When does the finite-range well r(1 − r²)² first bind in four dimensions, ℓ = 0? Pointwise and averaged bounds

Take H = −∇² − g v(r) (ħ = 1, mass ½) in the continuum in four dimensions, with v(r) = r(1 − r²)² for r < 1 and v = 0 beyond. Bound states with ℓ = 0 appear at g = g₁, g₂, …. Write the radial function at zero energy as f, and bound g₁ by iterating from f₀ = 1. Compare the start 1 − 2r/3, and the case of ℓ = 1.

Bounds are rounded outwards (lower ones down, upper ones up), and Temple's parameter ρ is rounded down. Errors and gaps come from the printed numbers.

Let h = Gf be the bounded solution of −h″ − 3h′/r = v f on r ≤ 1 with h′(1) = −2h(1), which joins on to the radial function 1/r² outside. G has a positive kernel and eigenvalues 1/gⱼ, so g₁ lies between the extremes of f/Gf for any positive f (Collatz–Wielandt). Put fₙ₊₁ = Gfₙ.

v f₀ = r − 2r³ + r⁵
f₁ = 4/105 − r³/15 + 2r⁵/35 − r⁷/63
f₀/f₁ has its minimum 1/(4/105) = 105/4 = 26.25 at r = 0, and has its maximum 1/(4/315) = 315/4 = 78.75 at r = 1. Indeed f₀ − (105/4)f₁ = r³(21 − 18r² + 5r⁴)/12 ≥ 0.
v f₁ = 4r/105 − 8r³/105 − r⁴/15 + 4r⁵/105 + 4r⁶/21 − 62r⁸/315 + 4r¹⁰/45 − r¹²/63
f₂ = 29/26460 − 4r³/1575 + 8r⁵/3675 + r⁶/720 − 4r⁷/6615 − r⁸/420 + 31r¹⁰/18900 − r¹²/1890 + r¹⁴/14112
f₁/f₂ has its minimum (4/105)/(29/26460) = 1008/29 ≈ 34.759 at r = 0, and has its maximum (4/315)/(337/1058400) = 13440/337 ≈ 39.881 at r = 1. Then f₃ and f₄ are found in the same way, but not written out.

G is symmetric, so aᵢ₊ⱼ = ∫₀¹ r³ v fᵢ fⱼ dr depends only on i + j, and each aₖ/aₖ₊₁ is a Rayleigh quotient above g₁.
a₀ = 1/5 − 2/7 + 1/9 = 8/315 ≈ 0.02539683
a₁ = 4/525 − 8/735 − 1/120 + 4/945 + 2/105 − 31/1890 + 2/315 − 1/1008 = 337/529200 ≈ 0.0006368103, a₀/a₁ = 13440/337 ≈ 39.88131
a₂ ≈ 0.000016817290, a₁/a₂ ≈ 37.86640
a₃ ≈ 4.4755083×10⁻⁷, a₂/a₃ ≈ 37.57627
a₄ ≈ 1.1926162×10⁻⁸, a₃/a₄ ≈ 37.52681

Temple's inequality needs a number ρ ≤ g₂. Here Tr G = ∫₀¹ r v dr/2 = 4/105 ≈ 0.038095, so g₁ ≤ a₁/a₂ ≤ 37.87 gives g₂ ≥ 1/(4/105 − 1/37.87) ≥ 85.5. With ρ = 85.5, g₁ ≥ (ρaₖ₊₁ − aₖ)/(ρaₖ₊₂ − aₖ₊₁) if the numerator is positive, and k = 0 gives about 0.0290505/0.000801068. The row for fₙ gives the extremes of fₙ₋₁/fₙ, and then Temple's lower and Rayleigh's upper bound from the unrounded moments up to a₂ₙ, each pair with its relative gap.

iterate | least ratio | greatest | gap/g₁ | Temple | Rayleigh | gap/g₁
f₁ | 26.2 | 78.8 | 140% | 36.2 | 37.87 | 4.5%
f₂ | 34.7 | 39.9 | 14% | 37.488 | 37.527 | 0.10%
f₃ | 36.92 | 37.87 | 2.5% | 37.51505 | 37.51632 | 0.0034%
f₄ | 37.39 | 37.577 | 0.50% | 37.515923 | 37.515967 | 0.00012%

A validated node count gives 37.5159537 < g₁ < 37.5159538, and g₂ ≈ 203.1. Measured from the middle of that interval, the last step divided the least ratio's error by 4.7 and Rayleigh's by 28. Knowing g₂ ≥ 203 would raise Temple's bound at f₂ to 37.51559, and cut its error from 0.075% to 0.00097%.

Starting instead from f₀ = 1 − 2r/3:
v f₀ = r − 2r²/3 − 2r³ + 4r⁴/3 + r⁵ − 2r⁶/3
f₁ = 61/2520 − r³/15 + r⁴/36 + 2r⁵/35 − r⁶/36 − r⁷/63 + r⁸/120
f₀/f₁ has an interior minimum just above 34.7 at r ≈ 0.39, and has its maximum (1/3)/(1/140) = 140/3 ≈ 46.667 at r = 1.
v f₁ = 61r/2520 − 61r³/1260 − r⁴/15 + 131r⁵/2520 + 4r⁶/21 − r⁷/12 − 62r⁸/315 + 11r⁹/120 + 4r¹⁰/45 − 2r¹¹/45 − r¹²/63 + r¹³/120
f₂ = 1129/1719900 − 61r³/37800 + 61r⁵/44100 + r⁶/720 − 131r⁷/158760 − r⁸/420 + r⁹/1188 + 31r¹⁰/18900 − r¹¹/1560 − r¹²/1890 + 2r¹³/8775 + r¹⁴/14112 − r¹⁵/30600
f₁/f₂ has an interior minimum just above 36.85 at r ≈ 0.22, and has its maximum (1/140)/(1440557/7718911200) = 55135080/1440557 ≈ 38.273 at r = 1.
a₀ = 1/5 − 2/9 − 2/9 + 1/3 + 1/81 − 2/15 + 4/99 = 37/4455 ≈ 0.008305275
a₁ = 424399/1929727800 ≈ 0.0002199269, a₀/a₁ = 16026920/424399 ≈ 37.76380
a₂ ≈ 5.856654×10⁻⁶, a₁/a₂ ≈ 37.55162
So a₁/a₂ gives g₁ ≤ 37.552, an error of 0.096% instead of 0.94%, and f₁/f₂ lies between 36.85 and 38.28, a gap of 3.8% instead of 14%.

For ℓ = 1, the radial function is r f, −h″ − 5h′/r = v f with h′(1) = −4h(1), and aᵢ₊ⱼ = ∫₀¹ r⁵ v fᵢ fⱼ dr. From f₀ = 1:
v f₀ = r − 2r³ + r⁵
f₁ = 2/105 − r³/21 + 2r⁵/45 − r⁷/77
f₀/f₁ has its minimum 1/(2/105) = 105/2 = 52.5 at r = 0, and has its maximum 1/(2/693) = 693/2 = 346.5 at r = 1. Indeed f₀ − (105/2)f₁ = r³(165 − 154r² + 45r⁴)/66 ≥ 0.
v f₁ = 2r/105 − 4r³/105 − r⁴/21 + 2r⁵/105 + 44r⁶/315 − 74r⁸/495 + 244r¹⁰/3465 − r¹²/77
f₂ = 703/2910600 − 2r³/2205 + 4r⁵/4725 + r⁶/1260 − 2r⁷/8085 − 11r⁸/7560 + 37r¹⁰/34650 − 61r¹²/166320 + r¹⁴/19404
f₁/f₂ has its minimum (2/105)/(703/2910600) = 55440/703 ≈ 78.862 at r = 0, and has its maximum (2/693)/(29/1164240) = 3360/29 ≈ 115.86 at r = 1.
a₀ = 1/7 − 2/9 + 1/11 = 8/693 ≈ 0.01154401
a₁ = 2/735 − 4/945 − 1/210 + 2/1155 + 11/945 − 37/3465 + 61/13860 − 1/1386 = 29/291060 ≈ 0.00009963581, a₀/a₁ = 3360/29 ≈ 115.8621
a₂ ≈ 9.84362071×10⁻⁷, a₁/a₂ ≈ 101.2187
a₃ ≈ 1.00336648×10⁻⁸, a₂/a₃ ≈ 98.10594
a₄ ≈ 1.03149014×10⁻¹⁰, a₃/a₄ ≈ 97.27349
Tr G² = 1/8316 ≈ 0.00012025 and g₁ ≤ a₁/a₂ ≤ 101.22 allow ρ = 210. Temple's quotient at f₂ is about (1.12271×10⁻⁶)/(1.16276×10⁻⁸), so the moments give 96.55 ≤ g₁ ≤ 97.28, while f₁/f₂ lies between 78.8 and 115.9. These gaps are 0.75% and 38% of the node count's g₁ ≈ 96.93.